Which excitation classes a density-matrix bound needs: 1,2,4-trioxolane (C₂H₄O₃) with C1–H2 and C2–H3 at 1.3 Å, (6e, 6o)

The model geometry is C2, with these bond lengths in Å: C1–O1, C2–O1 1.41; C1–O3, C2–O2 1.40; O2–O3 1.42; C1–H1, C2–H4 1.09; C1–H2, C2–H3 1.10. Angles: C2–O1–C1 105°, O3–C1–O1 106°, H1–C1–O1 111°, H2–C1–O1 109°. Dihedrals: H1–C1–O1–C2 −130°, H2–C1–O1–C2 107°, C2–O1–C1–O3 about −14°. From there C1–H2 and C2–H3 are set to 1.3 Å, the pieces moving rigidly. H is the Coulomb Hamiltonian of 6 electrons in the 6 natural orbitals of a ¹A CASSCF/6-31G solution, with 17 inner orbitals (9 a, 8 b) kept full. This finite model is defined by its integrals in double precision, and its lower bounds say nothing about the continuum.

Orbitals (C2 labels; main atomic weights):
1 (a): σ(C1–H2, C2–H3); H2/H3 1s 44%, C 2p 43%
2 (b): σ(C1–H2, C2–H3); H2/H3 1s 47%, C 2p 40%
3 (a): σ(O2–O3); O2/O3 2p 96%
4 (b): σ*(O2–O3); O2/O3 2p 87%, O2/O3 2s 10%
5 (a): σ*(C1–H2, C2–H3); H2/H3 1s 54%, C 2p 29%
6 (b): σ*(C1–H2, C2–H3); H2/H3 1s 52%, C 2p 30%

The determinant Φ with occupations |222000⟩ lies at −302.3209 hartree. E is H's lowest singlet eigenvalue, in millihartree (mEh) from there, and −E will be called the correlation energy. If operators are sorted by whether each index is filled or empty in Φ, which classes tighten the lower bound?

Energy bounds are rounded outwards (lower ones down, upper ones up). The gaps and percentages that follow come from the printed numbers.

⟨H⟩ is linear in the one- and two-electron density matrices (the moments), so its minimum under conditions that every state obeys is a lower bound, here certified in interval arithmetic. The minimizing moments are called the optimum. With annihilators a, occupations n = a†a and their total N, ⟨B†B⟩ ≥ 0 for any linear combination B of monomials aa (D), a†a† (Q) or a†a (G). For aaa (T1) or a†aa (T2), the three-electron terms cancel in ⟨B†B + BB†⟩ ≥ 0. The moments are spin-invariant, and obey the sum rules ⟨X(N − 6)⟩ = ⟨XS_z⟩ = 0 for X = 1 or a†a.

Full CI (92 ¹A functions) gives a state Ψ with the leading weights |222000⟩ 0.931, |220200⟩ 0.032, |112011⟩ 0.017, |202020⟩ 0.0046, |202002⟩ 0.0046, |022020⟩ 0.0043 and occupations 1.964, 1.962, 1.933, 0.067, 0.037, 0.036. Ψ proves E ≤ −91.5805 and is numerically exact, so a lower bound's gap to that is its own slack. DQG gives E ≥ −91.6915 in 0.1 s, a gap of 0.1110 mEh, or 0.12% of the correlation energy.

Write o for an annihilator on the filled orbitals 1, 2 and 3, and v for one on the empty 4, 5 and 6. The column Φ has ⟨B†B⟩, or ⟨B†B + BB†⟩, in Φ for a monomial B on distinct spin orbitals. Moments are uncertified. Barring one class of monomials from the B of DQG gives:
class | monomials | Φ | E ≥ without it | factor on the gap
oo (D) | C(6,2) = 15 | 1 | −91.7686 | ×1.69
ov (D) | 6×6 = 36 | 0 | −91.7614 | ×1.63
vv (D) | C(6,2) = 15 | 0 | −91.801 | ×1.99
o†o† (Q) | C(6,2) = 15 | 0 | −91.788 | ×1.87
o†v† (Q) | 6×6 = 36 | 0 | −91.7764 | ×1.76
v†v† (Q) | C(6,2) = 15 | 1 | −91.7453 | ×1.48
o†o (G) | 6×6 = 36 | 0 | −102.13 | ×95.0
o†v (G) | 6×6 = 36 | 0 | −134.2 | ×384
v†o (G) | 6×6 = 36 | 1 | −134.2 | ×384
v†v (G) | 6×6 = 36 | 0 | −102.72 | ×100

Without vv, the optimum violates D, for example on orbitals 3 [σ(O2–O3)], 4 [σ*(O2–O3)] and 5, 6 [σ*(C1–H2, C2–H3)]. Take B₁ = a₆↑a₅↓ and B₂ = a₄↓a₃↑.
rounded mean of | Ψ | optimum
B₁†B₁ = n₅↓n₆↑ | 0.009 | 0.014
B₂†B₂ = n₃↑n₄↓ | 0.000 | 0.000
B₁†B₂ = a†₅↓a†₆↑a₄↓a₃↑ | 0.000 | −0.009
In the last column B₂ has a mean square of about zero, which by Cauchy–Schwarz leaves no room for such a cross term. For B = B₁ + 2B₂, ⟨B†B⟩ = 0.014 + 4×0.000 − 4×0.009 = −0.022, against 0.009 in Ψ.

Without o†o†, the optimum violates Q, for example on orbitals 1, 2 [σ(C1–H2, C2–H3)], 3 [σ(O2–O3)] and 4 [σ*(O2–O3)]. Take B₁ = a†₁↑a†₂↓ and B₂ = a†₃↓a†₄↑.
rounded mean of | Ψ | optimum
B₁†B₁ = (1−n₁↑)(1−n₂↓) = 1 − n₁↑ − n₂↓ + n₁↑n₂↓ | 0.0093 | 0.0130
B₂†B₂ = (1−n₃↓)(1−n₄↑) = 1 − n₃↓ − n₄↑ + n₃↓n₄↑ | 0.0002 | 0.0002
B₁†B₂ = a₂↓a₁↑a†₃↓a†₄↑ = a†₃↓a†₄↑a₂↓a₁↑ | 0.0000 | −0.0096
In the last column the cross term's size exceeds the Cauchy–Schwarz limit √(0.0130×0.0002) = 0.0016. For B = B₁ + B₂, ⟨B†B⟩ = 0.0130 + 0.0002 − 2×0.0096 = −0.0060, against 0.0095 in Ψ.

Without o†v, the optimum violates G, for example on orbitals 1, 2 [σ(C1–H2, C2–H3)], 3 [σ(O2–O3)], 4 [σ*(O2–O3)] and 5, 6 [σ*(C1–H2, C2–H3)]. Take B₁ = a†₄↑a₃↑, B₂ = a†₂↓a₅↓ and B₃ = a†₁↑a₆↑.
rounded mean of | Ψ | optimum
B₁†B₁ = n₃↑(1−n₄↑) = n₃↑ − n₃↑n₄↑ | 0.967 | 0.966
B₂†B₂ = (1−n₂↓)n₅↓ = n₅↓ − n₂↓n₅↓ | 0.010 | 0.034
B₃†B₃ = (1−n₁↑)n₆↑ = n₆↑ − n₁↑n₆↑ | 0.009 | 0.034
B₁†B₂ = a†₃↑a₄↑a†₂↓a₅↓ = −a†₂↓a†₃↑a₅↓a₄↑ | −0.007 | −0.180
B₁†B₃ = a†₃↑a₄↑a†₁↑a₆↑ = −a†₁↑a†₃↑a₆↑a₄↑ | −0.006 | −0.181
B₂†B₃ = a†₅↓a₂↓a†₁↑a₆↑ = −a†₁↑a†₅↓a₆↑a₂↓ | 0.000 | 0.000
For B = B₁ + 2B₂ + 2B₃, the last column gives ⟨B†B⟩ = 0.966 + 4×0.034 + 4×0.034 − 4×0.180 − 4×0.181 + 8×0.000 = −0.206, against 0.991 in Ψ.

Now add one three-index class to DQG. An eigenvalue is the least value of a condition's mean square over B with coefficients of norm 1, here at the DQG optimum (– if above −10⁻⁵).
class | monomials | Φ | eigenvalue | E ≥ | gap closed
ooo (T1) | C(6,3) = 20 | 1 | – | −91.6914 | 0.1%
oov (T1) | C(6,2)×6 = 90 | 0 | −0.0038 | −91.6711 | 18%
ovv (T1) | 6×C(6,2) = 90 | 0 | −0.0042 | −91.6737 | 16%
vvv (T1) | C(6,3) = 20 | 1 | – | −91.6914 | 0.1%
o†oo (T2) | 6×C(6,2) = 90 | 0 | −0.0039 | −91.6895 | 1.8%
o†ov (T2) | 6×6×6 = 216 | 0 | −0.0041 | −91.6535 | 34%
o†vv (T2) | 6×C(6,2) = 90 | 1 | – | −91.6914 | 0.1%
v†oo (T2) | 6×C(6,2) = 90 | 1 | – | −91.6914 | 0.1%
v†ov (T2) | 6×6×6 = 216 | 0 | −0.0040 | −91.6459 | 41%
v†vv (T2) | 6×C(6,2) = 90 | 0 | −0.0027 | −91.6900 | 1.4%

Within v†ov, the DQG optimum violates T2, for example on orbitals 1, 2 [σ(C1–H2, C2–H3)], 4 [σ*(O2–O3)] and 5, 6 [σ*(C1–H2, C2–H3)]. Take B₁ = a†₄↓a₅↑a₂↓ and B₂ = a†₄↓a₆↑a₁↓ (braces are anticommutators).
rounded mean of | Ψ | DQG
{B₁†, B₁} = n₂↓(1−n₄↓)n₅↑ + (1−n₂↓)n₄↓(1−n₅↑) = n₄↓ − n₂↓n₄↓ + n₂↓n₅↑ − n₄↓n₅↑ | 0.0089 | 0.0138
{B₂†, B₂} = n₁↓(1−n₄↓)n₆↑ + (1−n₁↓)n₄↓(1−n₆↑) | 0.0092 | −0.0003
{B₁†, B₂} = [(1−n₄↓) + n₄↓]a†₂↓a†₅↑a₆↑a₁↓ = a†₂↓a†₅↑a₆↑a₁↓ | −0.0089 | −0.0066
The last column's −0.0003 for B₂ is already impossible, and the cross term makes it worse. For B = B₁ + 2B₂, ⟨B†B + BB†⟩ = 0.0138 − 4×0.0003 − 4×0.0066 = −0.0138, against 0.0101 in Ψ. Alone, this 2×2 block gives E ≥ −91.6903, closing 1.1% of the gap.

Two classes in the same B also bring their cross terms. The best six of the 21 pairs within T1 or T2:
pair | their separate shares | E ≥ | gap closed
o†ov with v†oo | 34% and 0.1% | −91.6249 | 60%
o†ov with v†ov | 34% and 41% | −91.6280 | 57%
o†vv with v†ov | 0.1% and 41% | −91.6309 | 55%
v†ov with v†vv | 41% and 1.4% | −91.6348 | 51%
o†oo with v†ov | 1.8% and 41% | −91.6376 | 49%
o†ov with v†vv | 34% and 1.4% | −91.6396 | 47%

Across o†ov and v†oo, the DQG optimum violates T2, for example on orbitals 2 [σ(C1–H2, C2–H3)], 3 [σ(O2–O3)] and 4 [σ*(O2–O3)]. Take B₁ = a†₄↓a₃↓a₂↑ and B₂ = a†₃↑a₄↑a₂↑.
rounded mean of | Ψ | DQG
{B₁†, B₁} = n₂↑n₃↓(1−n₄↓) + (1−n₂↑)(1−n₃↓)n₄↓ = n₄↓ + n₂↑n₃↓ − n₂↑n₄↓ − n₃↓n₄↓ | 0.9491 | 0.9683
{B₂†, B₂} = n₂↑(1−n₃↑)n₄↑ + (1−n₂↑)n₃↑(1−n₄↑) | 0.0508 | 0.0309
{B₁†, B₂} = [n₂↑ + (1−n₂↑)]a†₃↑a†₃↓a₄↓a₄↑ = a†₃↑a†₃↓a₄↓a₄↑ | −0.1787 | −0.1789
In the last column the cross term's size exceeds the Cauchy–Schwarz limit √(0.9683×0.0309) = 0.1730. For B = B₁ + 5B₂, ⟨B†B + BB†⟩ = 0.9683 + 25×0.0309 − 10×0.1789 = −0.0482, against 0.4321 in Ψ. Alone, this 2×2 block gains next to nothing.

Across o†ov and v†ov, the DQG optimum violates T2, for example on orbitals 1, 2 [σ(C1–H2, C2–H3)], 4 [σ*(O2–O3)] and 5, 6 [σ*(C1–H2, C2–H3)]. Take B₁ = n₄↓a₁↑, B₂ = a†₂↓a₆↓a₁↑ and B₃ = a†₁↓a₅↓a₁↑.
rounded mean of | Ψ | DQG
{B₁†, B₁} = n₁↑n₄↓ + (1−n₁↑)n₄↓ = n₄↓ | 0.0333 | 0.0334
{B₂†, B₂} = n₁↑(1−n₂↓)n₆↓ + (1−n₁↑)n₂↓(1−n₆↓) | 0.0094 | 0.0073
{B₃†, B₃} = n₁↑(1−n₁↓)n₅↓ + (1−n₁↑)n₁↓(1−n₅↓) | 0.0094 | 0.0070
{B₁†, B₂} = [n₁↑n₄↓ + (1−n₁↑)n₄↓]a†₂↓a₆↓ = n₄↓a†₂↓a₆↓ | 0.0000 | 0.0046
{B₁†, B₃} = [n₁↑n₄↓ + (1−n₁↑)n₄↓]a†₁↓a₅↓ = n₄↓a†₁↓a₅↓ | 0.0000 | −0.0044
{B₂†, B₃} = −[n₁↑ + (1−n₁↑)]a†₁↓a†₆↓a₅↓a₂↓ = −a†₁↓a†₆↓a₅↓a₂↓ | 0.0092 | 0.0070
For B = B₁ − 3B₂ + 3B₃, the last column gives ⟨B†B + BB†⟩ = 0.0334 + 9×0.0073 + 9×0.0070 − 6×0.0046 − 6×0.0044 − 18×0.0070 = −0.0179, against 0.0369 in Ψ. Alone, this 3×3 block gives E ≥ −91.6900, closing 1.4% of the gap.

From the best pair, classes are added according to the eigenvalue that they expose at the last optimum.
added | eigenvalue | spin-adapted operators | E ≥ | gap over −E | DQG gap closed | seconds
o†ov, v†oo | −0.0066 | 117 | −91.6249 | 0.048% | 60% | 0.2
v†ov | −0.00025 | 198 | −91.6060 | 0.028% | 77% | 0.4
v†vv | −0.00009 | 234 | −91.5888 | 0.0091% | 93% | 0.5
o†oo | – | 270 | −91.5863 | 0.0063% | 95% | 0.6
o†vv | – | 306 | −91.5840 | 0.0038% | 97% | 0.7
ooo, oov, ovv, vvv | not calculated | 396 | −91.5839 | 0.0037% | 97% | 0.9

With 30% of the operators, o†ov and v†oo bring 62% of what all of T1 and T2 bring.